A spin-4 Bose gas with collision energies 3, 4, 0, 4, 1: bounds for all particle numbers

N bosons of spin f = 4 share one spatial mode, so each has 9 states. With n_F the number of pairs of total spin F = 0, 2, 4, 6, 8,
H = 3 n₀ + 4 n₂ + 4 n₆ + n₈.
Bound the ground-state energy E_N for every N, and the energy per pair e = lim 2E_N/N².

After allowing for any numerical error, bounds are rounded outwards (lower ones down, upper ones up). Gaps and percentages come from the printed numbers.

The energy per pair is linear in the fractions x_F of pairs with each F, and any condensate bounds it from above. In one Zeeman state the x_F are squared Clebsch–Gordan coefficients, and the energies are about 1 for |4⟩, 2.4 for |3⟩, 1.449 for |2⟩, 2.106 for |1⟩ and 2.099 for |0⟩. The lowest has x = (0, 0, 0, 0, 1). Among all superpositions of two Zeeman states, the following have the two lowest interior minima. The state √p |3⟩ + √(1 − p) |1⟩ has (12/5) p² + (2108/1001) (1 − p)² + (808/715) p(1 − p), which is 33094/23595 ≤ 1.403 at p = 241/528. The state √p |3⟩ + √(1 − p) |0⟩ has at most (12/5) p² + 2.0994 (1 − p)² + (420/143) p(1 − p), which is at most 1.845 at p = 0.404. A search over all 9 amplitudes finds nothing below the best of these, so e ≤ 1.000, with x ≈ (0, 0, 0, 0, 1.000).

For k = 1, …, 8, the rank-k multipole's square, N + 2 Σ R_k(F) n_F with the 6j symbol R_k(F) = 9{4 4 F; 4 4 k}, isn't negative. So G_k = Σ R_k(F) x_F ≥ −1/(N − 1), which tends to 0. Minimizing over the x_F under such conditions bounds e from below. Start from e ≥ 0 at x₄ = 1, and each time impose the violated one that gains most.
1. G₅ = (−572 x₀ + 247 x₂ − 166 x₄ + 241 x₆ + 16 x₈)/572 is −0.290 there. Imposing G₅ ≥ 0 gives e ≥ 0.912, at x₄ = 8/91 and x₈ = 83/91. In its place, G₄ (which was −0.23) would give 0.567, G₁ (which was −0.50) would give 0.384 and G₂ (which was −0.15) would give 0.226.
All 8 now hold. As Σ x_F = 1,
3 x₀ + 4 x₂ + 4 x₆ + x₈ = 83/91 + (22/7) G₅ + (68/13) x₀ + (45/26) x₂ + (321/182) x₆,
so for every N, (83/91) N(N − 1) − (22/7) N ≤ 2E_N ≤ N(N − 1).

Unrounded, the best condensate has G₁ ≈ 0.80, G₂ ≈ 0.51, G₃ ≈ 0.25, G₄ ≈ 0.098, G₅ ≈ 0.028, G₆ ≈ 0.0056, G₇ ≈ 0.00070, G₈ ≈ 4.1×10⁻⁵. Its excess of 0.088 over 0.912 comes from the certificate's terms (multiplier times value in the unrounded state), led by (22/7)·0.0280 for G₅ (100%).

Any q of the bosons have at least the q-particle ground energy, so that energy per pair also bounds e. It can be taken for the plain H, or after subtracting the best multiples of the G_k.
q | levels | e ≥, plain | e ≥, with G_k | gap | time
2 | 5 | 0.000 | 0.912 | 8.4% | <1 ms
3 | 13 | 0.000 | 0.912 | 8.4% | 30 ms
4 | 33 | 0.703 | 0.951 | 4.7% | 0.1 s
6 | 151 | 0.849 | 0.970 | 2.9% | 90 ms
8 | 526 | 0.999 | 0.999 | 0.096% | 0.3 s
Gaps are shares of 92/45 − 1.000, the gain over the mean pair energy. So 0.999 ≤ e ≤ 1.000, with the lower bound from the row q = 8, whose own certificate isn't printed.

At finite N, the bounds on E_N are:
N | ≥ (same certificate) | ≥ (linear program at this N) | ≤ (diagonalization) | ≤ (condensate)
6 | 4.2 | 4.2 | 12.8 | 15.0
8 | 12.9 | 12.9 | 28.0 | 28.0
9 | 18.6 | 18.6 | 36.0 | 36.0
12 | 41.3 | 41.3 | 66.0 | 66.0
16 | 84.3 | 84.3 | 120.0 | 120.0